Lower bounds from powers of H: 6 electrons in 5 orbitals of dimethylamine with the three bonds at N in one plane

Dimethylamine (C₂H₇N, SMILES CNC, with its heavy atoms numbered from the left), with the three bonds at N in one plane. Bond lengths in Å: N–C3 1.45; C3–H9 1.10. We keep 6 electrons in 5 localized RHF/6-31G orbitals, and freeze the other 20. Filled in the mean field: 1 = σ(N–C3), 2 = σ(C3–H9), 3 = p(N). Empty: 4 = σ*(N–C3), 5 = σ*(C3–H9).
H = Σ h_pq E_pq + ½ Σ (pq|rs) (E_pq E_rs − δ_qr E_ps), where E_pq = a†_p↑ a_q↑ + a†_p↓ a_q↓. It is defined by these rounded integrals, in millihartree, with h_pq = h_qp and (pq|rs) = (qp|rs) = (rs|pq). Any others are small, and are set to zero.
h11 = −3358, h22 = −2636, h33 = −2602, h44 = −2355, h55 = −1798, h12 = −131, h13 = 23, h14 = −152, h15 = −27, h23 = 92, h24 = 109, h25 = −245, h34 = −5, h35 = −38, h45 = 58
(11|11) = 737, (11|22) = 390, (11|33) = 545, (11|44) = 669, (11|55) = 403, (22|22) = 683, (22|33) = 271, (22|44) = 425, (22|55) = 629, (33|33) = 642, (33|44) = 509, (33|55) = 280, (44|44) = 662, (44|55) = 438, (55|55) = 626
(12|12) = 13, (13|13) = 51, (14|14) = 168, (15|15) = 14, (23|23) = 3, (24|24) = 23, (25|25) = 157, (34|34) = 26, (35|35) = 11, (45|45) = 24
(11|12) = 16, (11|14) = 62, (11|23) = −20, (11|24) = −33, (11|25) = 91, (11|35) = 16, (11|45) = −10, (22|12) = 15, (22|13) = −19, (22|14) = −88, (22|15) = 23, (22|23) = 11, (22|24) = −6, (22|25) = −3, (22|34) = 3, (22|35) = −32, (22|45) = −14, (33|12) = 4, (33|13) = 4, (33|14) = 140, (33|15) = −6, (33|23) = −11, (33|24) = −23, (33|25) = 38, (33|35) = 49, (33|45) = −8, (44|12) = 12, (44|14) = 27, (44|23) = −15, (44|24) = −24, (44|25) = 106, (44|35) = 14, (44|45) = −3, (55|12) = 9, (55|13) = −11, (55|14) = −89, (55|15) = 17, (55|23) = 9, (55|25) = −8, (55|35) = −32, (55|45) = −6
(12|13) = −11, (12|14) = −9, (12|15) = 11, (12|24) = −16, (12|25) = 9, (12|45) = −15, (13|15) = −7, (13|24) = 7, (13|25) = 4, (13|34) = 31, (13|45) = 13, (14|15) = −5, (14|24) = −4, (14|25) = −37, (14|35) = 29, (14|45) = −6, (15|24) = −13, (15|25) = −5, (15|34) = 3, (15|45) = −17, (23|24) = 3, (23|25) = −15, (24|25) = −7, (24|45) = 20, (25|35) = 9, (25|45) = 7, (34|45) = 3

The aim is a narrow window on the lowest singlet level, with trial states made by a few products of H with a vector. The exact low levels and their states were computed first, by diagonalization. No proof relies on them, but they were used to pose the problem, and help to choose where to start, which bounds to try or keep and when to stop. A ket such as |22ud0⟩ is the normalized, spin-adapted configuration with those occupations n1, n2, …, where u and d are single electrons that raise and lower the running spin by ½ (Condon–Shortley phases, creators in orbital order). Numbers are shown rounded, so 0.00 need not be exactly zero, and bounds are rounded outwards. Any number whose inputs aren't all shown comes from unrounded values, and a list of the lowest or largest may stop within a tie.

Setting up
E₁ ≤ E₂ ≤ … are the levels of H on the 50 singlet configurations of 6 electrons.
Measure energies from ⟨22200|H|22200⟩ = 2h11 + 2h22 + 2h33 + (11|11) + (22|22) + (33|33) + 4(11|22) + 4(11|33) + 4(22|33) − 2(12|12) − 2(13|13) − 2(23|23) = −2·3358 − 2·2636 − 2·2602 + 737 + 683 + 642 + 4·390 + 4·545 + 4·271 − 2·13 − 2·51 − 2·3 = −10440. The mean field of |22200⟩, F_pq = h_pq + Σ_r n_r [(pq|rr) − ½(pr|rq)], has F11 = −815, F22 = −647, F33 = −382, F44 = 634, F55 = 644, F12 = −92, F13 = −11 and F23 = 63, with the rest at most 6 in size.
The lowest diagonal energies:
  |22200⟩ at 0
  ⟨22ud0|H|22ud0⟩ = F44 − F33 − (33|44) + 2(34|34) = 634 + 382 − 509 + 2·26 = 559 (p(N) → σ*(N–C3))
  ⟨22u0d|H|22u0d⟩ = F55 − F33 − (33|55) + 2(35|35) = 644 + 382 − 280 + 2·11 = 768 (p(N) → σ*(C3–H9))
  |2u2d0⟩ at 902, |2u20d⟩ at 976

A lower bound on E₂
Bounds on E₂, E₃, E₄ and E₅ were sought with four model spaces from a greedy search, and the one below was picked for a wide gap, favouring fewer states to follow. Gershgorin's theorem, with positive weights w, comes from a square (w_g c_f ± w_f c_g)² in the amplitudes of each two coupled configurations. Outside a chosen model space, it puts H above the diagonal matrix G_f = H_ff − R_f/w_f, with R_f = Σ |H_fg| w_g over the others outside. If the model space has m configurations, then by min-max level m + 1 is at least the lowest row G_f.
Take |22200⟩ as the model space. Equal weights give:
  |22ud0⟩: 559 − (157 to |20ud2⟩ + 145 to |u2d20⟩ + 61.5 to |2udud⟩ + 380.8 to 26 others) = −185
  |22u0d⟩: 768 − (223 to |u2udd⟩ + 197 to |u2dud⟩ + 168 to |02u2d⟩ + 601 to 26 others) = −421
The other 47 rows are at least 203. So E₂ ≥ −421. No weights can lift every row above a configuration's second-order energy, the lowest root of t = H_ff − Σ H_fg²/(H_gg − t), since each neighbour g needs w_g ≥ |H_fg| w_f/(H_gg − t). The lowest root, for |22ud0⟩, is t = 559 − 145²/(1561 − t) − 157²/(2263 − t) − 48²/(902 − t) − … = 507. The true limit for weights is 474 (computed), the lowest level outside the model space if every coupling is made negative. To reach a target t, start at w = 1 and keep raising each weight to the first whole number above R_f/(H_ff − t).
Take the target t = 350, which bisection finds to be the highest multiple of 50 that weights of up to 10 reach. Four rows fall short, the worst needing 744/209 = 3.6 for |22ud0⟩, 1189/418 = 2.8 for |22u0d⟩ and 699/552 = 1.3 for |2u2d0⟩. The weights settle at 6 for |22ud0⟩ and |22u0d⟩; 3 for |2u2d0⟩ and |u2udd⟩; 2 for 11 more; 1 elsewhere. For example:
  |22ud0⟩: 559 − (145·2 to |u2d20⟩ + 157 to |20ud2⟩ + 783 to 27 others)/6 = 354
  |22u0d⟩: 768 − (223·3 to |u2udd⟩ + 197·2 to |u2dud⟩ + 1390 to 27 others)/6 = 359
So E₂ ≥ 350.

A trial state for E₁
A trial state ψ has a mean μ, which is an upper bound, a residual r = (H − μ)ψ and a variance σ² = |r|²/|ψ|². Start from ψ = |22200⟩, with μ = 0. Its couplings include:
  ⟨20202|H|22200⟩ = (25|25) = 157 (σ(C3–H9)² → σ*(C3–H9)²)
  ⟨u2udd|H|22200⟩ = −√3 [(14|35) − (15|34)] = −√3 [29 − 3] = −45.0 (σ(N–C3) p(N) → σ*(N–C3) σ*(C3–H9))
  ⟨ud2ud|H|22200⟩ = −(14|25) − (15|24) = 37 + 13 = 50 (σ(N–C3) σ(C3–H9) → σ*(N–C3) σ*(C3–H9))
  ⟨02220|H|22200⟩ = (14|14) = 168 (σ(N–C3)² → σ*(N–C3)²)
So σ² = 168² + 157² + 50² + 45² + … = 62100. If the first level is E and the second is at least β > μ, then ⟨(H − E)(H − β)⟩ ≥ 0 gives Temple's bound E ≥ μ − σ²/(β − μ), whose last term is the loss. With β = 350, E₁ ≥ 0.0 − 62089/350 = −178.

Lanczos's recursion
From v₁ = |22200⟩, the rule H v_k = b_(k−1) v_(k−1) + a_k v_k + b_k v_(k+1) builds orthonormal vectors in which H is a chain. The lowest state of its first k sites is a trial state, whose σ is b_k times its last amplitude. But H ≥ β on everything orthogonal to v₁, so the pivots d₂ = a₂ − β and d_(k+1) = a_(k+1) − β − b_k²/d_k can't be negative. Ending the chain with one more site, at the least energy β + b_k²/d_k that this allows, therefore gives a lower bound too (the Gauss–Radau rule). With b₁ = 249 and a second site at β, E₁ ≥ 175 − √(175² + 249.177²) = −129.5. The diagonal alone suggests a₂ ≈ 0.45·1957 + 0.40·1689 + 0.04·1660 + … = 1829, with a spread of 155.
For k = 2, a = 1899 and b = 384. The last amplitude is 0.128, and Temple's bound has μ = −32.1, σ² = 2420, E₁ ≥ −38.5. As d = 1899.42 − 350 = 1549, the last site is at 445, and E₁ ≥ −38.1.
For k = 3, a = 2656 and b = 971.97. The last amplitude is 0.0188, and Temple's bound has μ = −33.0699, σ² = 334, E₁ ≥ −33.95. As d = 2655.5 − 350 − 384.46²/1549 = 2210, the last site is at 777, and E₁ ≥ −33.82.
For k = 4, a = 2799 and b = 897.6. The last amplitude is 0.00740, and Temple's bound has μ = −33.205, σ² = 44.1, E₁ ≥ −33.321. As d = 2799.2 − 350 − 972²/2210 = 2022, the last site is at 748.5, and E₁ ≥ −33.302.
The highest and second lowest diagonal energies lie 4426 and 592 above μ, a ratio of κ = 7.5. That suggests that each step multiplies the window by about (√κ − 1)²/(√κ + 1)² = 0.22, and before rounding the factors were 0.13 and 0.13.

Davidson's method
Start again from |22200⟩, but make each new vector the residual divided by Δ = H_ff − μ on all the other configurations, and take the lowest state in their span. There is no chain now, so use Temple's bound:
  two vectors: μ = −32.4, σ² = 1970, E₁ ≥ −37.6
  three vectors: μ = −33.2107, σ² = 56.6, E₁ ≥ −33.359
  four vectors: μ = −33.23257, σ² = 2.21, E₁ ≥ −33.2384

Result
So E₁ lies in [−33.2384, −33.2325], a window of 0.0059. Diagonalization gives E₁ = −33.23375 and E₂ = 508 (computed).

A second case: 6 electrons in 5 orbitals of dimethylamine with the three bonds at N each 32° out of plane

Dimethylamine (C₂H₇N, SMILES CNC, with its heavy atoms numbered from the left), with the three bonds at N each 32° out of plane. Bond lengths in Å: N–C3 1.45; C3–H9 1.10. We keep 6 electrons in 5 localized RHF/6-31G orbitals, and freeze the other 20. Filled in the mean field: 1 = σ(N–C3), 2 = σ(C3–H9), 3 = sp(N). Empty: 4 = σ*(N–C3), 5 = σ*(C3–H9).
Now H has these integrals:
h11 = −3284, h22 = −2620, h33 = −2734, h44 = −2330, h55 = −1776, h12 = −130, h13 = −153, h14 = −142, h15 = −6, h23 = 85, h24 = 97, h25 = −246, h34 = −109, h35 = −37, h45 = 56
(11|11) = 728, (11|22) = 392, (11|33) = 505, (11|44) = 659, (11|55) = 405, (22|22) = 687, (22|33) = 243, (22|44) = 417, (22|55) = 632, (33|33) = 751, (33|44) = 497, (33|55) = 257, (44|44) = 648, (44|55) = 429, (55|55) = 629
(12|12) = 14, (13|13) = 33, (14|14) = 171, (15|15) = 16, (23|23) = 2, (24|24) = 22, (25|25) = 158, (34|34) = 36, (35|35) = 11, (45|45) = 24
(11|12) = 19, (11|13) = 26, (11|14) = 45, (11|15) = −8, (11|23) = −18, (11|24) = −33, (11|25) = 94, (11|34) = 44, (11|35) = 11, (11|45) = −8, (22|12) = 16, (22|13) = −13, (22|14) = −93, (22|15) = 27, (22|24) = −3, (22|25) = −6, (22|34) = 26, (22|35) = −32, (22|45) = −9, (33|13) = 30, (33|14) = 148, (33|15) = −12, (33|23) = −4, (33|24) = −21, (33|25) = 38, (33|34) = −7, (33|35) = 60, (33|45) = −8, (44|12) = 14, (44|13) = 15, (44|14) = 25, (44|15) = −8, (44|23) = −14, (44|24) = −23, (44|25) = 103, (44|34) = 32, (44|35) = 13, (55|12) = 10, (55|13) = −8, (55|14) = −93, (55|15) = 19, (55|25) = −12, (55|34) = 26, (55|35) = −30
(12|13) = −7, (12|14) = −11, (12|15) = 12, (12|23) = −3, (12|24) = −16, (12|25) = 13, (12|35) = −2, (12|45) = −14, (13|14) = 20, (13|15) = −6, (13|23) = −2, (13|24) = 3, (13|34) = 27, (13|35) = 3, (13|45) = 8, (14|15) = −7, (14|23) = 3, (14|24) = −5, (14|25) = −38, (14|34) = −7, (14|35) = 26, (14|45) = −10, (15|24) = −13, (15|25) = −7, (15|34) = 2, (15|35) = −4, (15|45) = −17, (23|24) = 4, (23|25) = −14, (23|34) = −4, (24|25) = −8, (24|34) = −2, (24|45) = 19, (25|34) = 9, (25|35) = 7, (25|45) = 9, (34|35) = −5, (34|45) = 3

The aim is a narrow window on the lowest singlet level, with trial states made by a few products of H with a vector. Again the exact levels and states were used to pose the problem, and help to choose where to start, which bounds to try or keep and when to stop.

Setting up
E₁ ≤ E₂ ≤ … are the levels of H on the 50 singlet configurations of 6 electrons.
Measure energies from ⟨22200|H|22200⟩ = 2h11 + 2h22 + 2h33 + (11|11) + (22|22) + (33|33) + 4(11|22) + 4(11|33) + 4(22|33) − 2(12|12) − 2(13|13) − 2(23|23) = −2·3284 − 2·2620 − 2·2734 + 728 + 687 + 751 + 4·392 + 4·505 + 4·243 − 2·14 − 2·33 − 2·2 = −10648. The mean field of |22200⟩ has F11 = −809, F22 = −679, F33 = −522, F44 = 587, F55 = 627, F12 = −93, F13 = −120, F23 = 52 and F45 = 26, with the rest at most 2 in size.
The lowest diagonal energies:
  |22200⟩ at 0
  ⟨22ud0|H|22ud0⟩ = F44 − F33 − (33|44) + 2(34|34) = 587 + 522 − 497 + 2·36 = 684 (sp(N) → σ*(N–C3))
  ⟨2u2d0|H|2u2d0⟩ = F44 − F22 − (22|44) + 2(24|24) = 587 + 679 − 417 + 2·22 = 893 (σ(C3–H9) → σ*(N–C3))
  |22u0d⟩ at 914, |2u20d⟩ at 990, |u220d⟩ at 1063

A lower bound on E₂
Bounds on E₂, E₃, E₄ and E₅ were sought with four model spaces from a greedy search, and the one below was picked for a wide gap, favouring fewer states to follow.
Take |22200⟩ as the model space. Equal weights give:
  |22ud0⟩: 684 − (158 to |20ud2⟩ + 148 to |u2d20⟩ + 91 to |u22d0⟩ + 577 to 28 others) = −290
  |2u2d0⟩: 893 − (136 to |ud220⟩ + 128 to |202ud⟩ + 69 to |u22d0⟩ + 427 to 29 others) = 133
  |22u0d⟩: 914 − (238.8 to |u2udd⟩ + 200.1 to |u2dud⟩ + 171 to |02u2d⟩ + 767.2 to 28 others) = −463.1
The other 46 rows are at least 167. So E₂ ≥ −464. The lowest root, for |22ud0⟩, is t = 684 − 148²/(1586 − t) − 91²/(1079 − t) − 158²/(2403 − t) − … = 606. The true limit for weights is 505 (computed).
Take the target t = 450, which bisection finds to be the highest multiple of 50 that weights of up to 99 reach. 10 rows fall short, the worst needing 974/234 = 4.2 for |22ud0⟩, 760/443 = 1.7 for |2u2d0⟩ and 1377/464 = 3.0 for |22u0d⟩. The weights settle at 24 for |22ud0⟩; 17 for |22u0d⟩; 10 for |2u2d0⟩ and |u22d0⟩; 9 for |u220d⟩; 8 for |2u20d⟩; 2 to 7 for 39 more; 1 elsewhere. For example:
  |22ud0⟩: 684 − (148·7 to |u2d20⟩ + 91·10 to |u22d0⟩ + 3530 to 29 others)/24 = 456
  |22u0d⟩: 914 − (239·6 to |u2udd⟩ + 200·7 to |u2dud⟩ + 4838 to 29 others)/17 = 463
So E₂ ≥ 450.

A trial state for E₁
Start from ψ = |22200⟩, with μ = 0. Its couplings include:
  ⟨20202|H|22200⟩ = (25|25) = 158 (σ(C3–H9)² → σ*(C3–H9)²)
  ⟨uu2dd|H|22200⟩ = −√3 [(14|25) − (15|24)] = −√3 [−38 + 13] = 43.3 (σ(N–C3) σ(C3–H9) → σ*(N–C3) σ*(C3–H9))
  ⟨ud2ud|H|22200⟩ = −(14|25) − (15|24) = 38 + 13 = 51
  ⟨02220|H|22200⟩ = (14|14) = 171 (σ(N–C3)² → σ*(N–C3)²)
So σ² = 171² + 158² + 51² + 43² + … = 64300. With β = 450, E₁ ≥ 0.0 − 64346/450 = −143.

Lanczos's recursion
Start from v₁ = |22200⟩. With b₁ = 254 and a second site at β, E₁ ≥ 225 − √(225² + 253.665²) = −114.1. The diagonal alone suggests a₂ ≈ 0.45·1874 + 0.39·1716 + 0.04·1631.5 + … = 1808, with a spread of 119.
For k = 2, a = 1859 and b = 386. The last amplitude is 0.1328, and Temple's bound has μ = −33.99, σ² = 2630, E₁ ≥ −39.5. As d = 1858.92 − 450 = 1409, the last site is at 556, and E₁ ≥ −39.1.
For k = 3, a = 2653 and b = 969.4. The last amplitude is 0.01963, and Temple's bound has μ = −34.9997, σ² = 362, E₁ ≥ −35.75. As d = 2653 − 450 − 386.1²/1409 = 2097, the last site is at 898, and E₁ ≥ −35.64.
For k = 4, a = 2954 and b = 1014. The last amplitude is 0.007235, and Temple's bound has μ = −35.1374, σ² = 53.8, E₁ ≥ −35.249. As d = 2954 − 450 − 969²/2097 = 2056, the last site is at 950, and E₁ ≥ −35.228.
The highest and second lowest diagonal energies lie 4699 and 719 above μ, a ratio of κ = 6.5. That suggests that each step multiplies the window by about (√κ − 1)²/(√κ + 1)² = 0.19, and before rounding the factors were 0.12 and 0.14.

Davidson's method
From |22200⟩:
  two vectors: μ = −34.18, σ² = 2250, E₁ ≥ −38.9
  three vectors: μ = −35.1299, σ² = 67.5, E₁ ≥ −35.270
  four vectors: μ = −35.16094, σ² = 4.11, E₁ ≥ −35.1695

Result
So E₁ lies in [−35.1695, −35.1609], a window of 0.0086. Diagonalization gives E₁ = −35.16311 and E₂ = 596 (computed).